A particle in a wavy disc with the harmonic 3

A hard wall follows (0.8ρ cos t, ρ sin t), with ρ = 1 + 0.05 cos 3t. Bound the lowest eigenvalue λ of the continuum −∇² inside.

Bounds, including those on the sums u and v, are rounded outwards (lower ones down, upper ones up). Percentages come from the printed bounds.

The area is 0.801π, so Faber–Krahn gives λ ≥ 7.219. In polar coordinates, these two sums solve −∇²ψ = k²ψ exactly, for k = 2.71 and 2.75:

u = J₀(2.71r) + 0.04 J₁(2.71r) cos θ − 0.32 J₂(2.71r) cos 2θ + 0.3 J₃(2.71r) cos 3θ
v = J₀(2.75r) + 0.04 J₁(2.75r) cos θ − 0.31 J₂(2.75r) cos 2θ + 0.28 J₃(2.75r) cos 3θ

Along the part of the wall that symmetry doesn't repeat, with each term rounded to three decimals and left out if that gives zero:

t | r, θ | u on the wall | v on the wall
0° | 0.840, 0.0° | 0.068 + 0.022 − 0.131 + 0.053 = 0.012 | 0.050 + 0.022 − 0.129 + 0.051 = −0.006
15° | 0.844, 18.5° | 0.063 + 0.021 − 0.105 + 0.030 = 0.009 | 0.045 + 0.020 − 0.103 + 0.029 = −0.009
30° | 0.854, 35.8° | 0.047 + 0.017 − 0.042 − 0.016 = 0.006 | 0.029 + 0.017 − 0.041 − 0.016 = −0.011
45° | 0.874, 51.3° | 0.020 + 0.013 + 0.030 − 0.052 = 0.011 | 0.001 + 0.013 + 0.029 − 0.050 = −0.007
60° | 0.906, 65.2° | −0.026 + 0.009 + 0.091 − 0.060 = 0.014 | −0.044 + 0.008 + 0.089 − 0.058 = −0.005
75° | 0.953, 77.9° | −0.089 + 0.004 + 0.133 − 0.041 = 0.007 | −0.106 + 0.004 + 0.130 − 0.040 = −0.012
90° | 1.000, 90.0° | −0.147 + 0.151 = 0.004 | −0.164 + 0.147 = −0.017
105° | 1.023, 102.1° | −0.173 − 0.004 + 0.139 + 0.047 = 0.009 | −0.190 − 0.003 + 0.135 + 0.046 = −0.012
120° | 1.002, 114.8° | −0.149 − 0.007 + 0.098 + 0.074 = 0.016 | −0.166 − 0.007 + 0.095 + 0.071 = −0.007
135° | 0.938, 128.7° | −0.068 − 0.012 + 0.032 + 0.060 = 0.012 | −0.087 − 0.012 + 0.031 + 0.058 = −0.010
150° | 0.854, 144.2° | 0.047 − 0.017 − 0.042 + 0.016 = 0.004 | 0.029 − 0.017 − 0.041 + 0.016 = −0.013
165° | 0.786, 161.5° | 0.149 − 0.021 − 0.097 − 0.026 = 0.005 | 0.132 − 0.021 − 0.096 − 0.025 = −0.010
180° | 0.760, 180.0° | 0.190 − 0.023 − 0.117 − 0.042 = 0.008 | 0.172 − 0.023 − 0.115 − 0.040 = −0.006

A fine grid with a bound on the second derivative proves u ≥ 0.0035 and v ≤ −0.0041 on the whole wall. As v(0) = 1, a nodal domain of v lies inside, so λ ≤ 2.75² = 7.5625. If u were negative somewhere inside, that nodal domain would have the level 2.71², and so by Faber–Krahn an area of at least 0.7874π. For r ≤ 0.15, |Jₘ(x)| ≤ (x/2)ᵐ/m! gives u ≥ J₀(0.4065) − 0.016 > 0. The remaining area 0.7785π is too small. So u is positive, and by Barta λ ≥ 2.71² = 7.3441. Linear programs for the coefficients, which must leave a margin for the gaps in the grid, give:

highest order | lower | upper | gap/upper | time
0 | 5.5 | 10.1 | 46% | 0.3 s
1 | 5.77 | 9.02 | 36% | 0.5 s
2 | 6.75 | 8.15 | 17% | 0.4 s
4 | 7.397 | 7.496 | 1.3% | 0.6 s
7 | 7.439 | 7.453 | 0.19% | 0.8 s
11 | 7.4451 | 7.4475 | 0.032% | 1.2 s

The best lower bound, 7.4451, beats Faber–Krahn by 3.1%.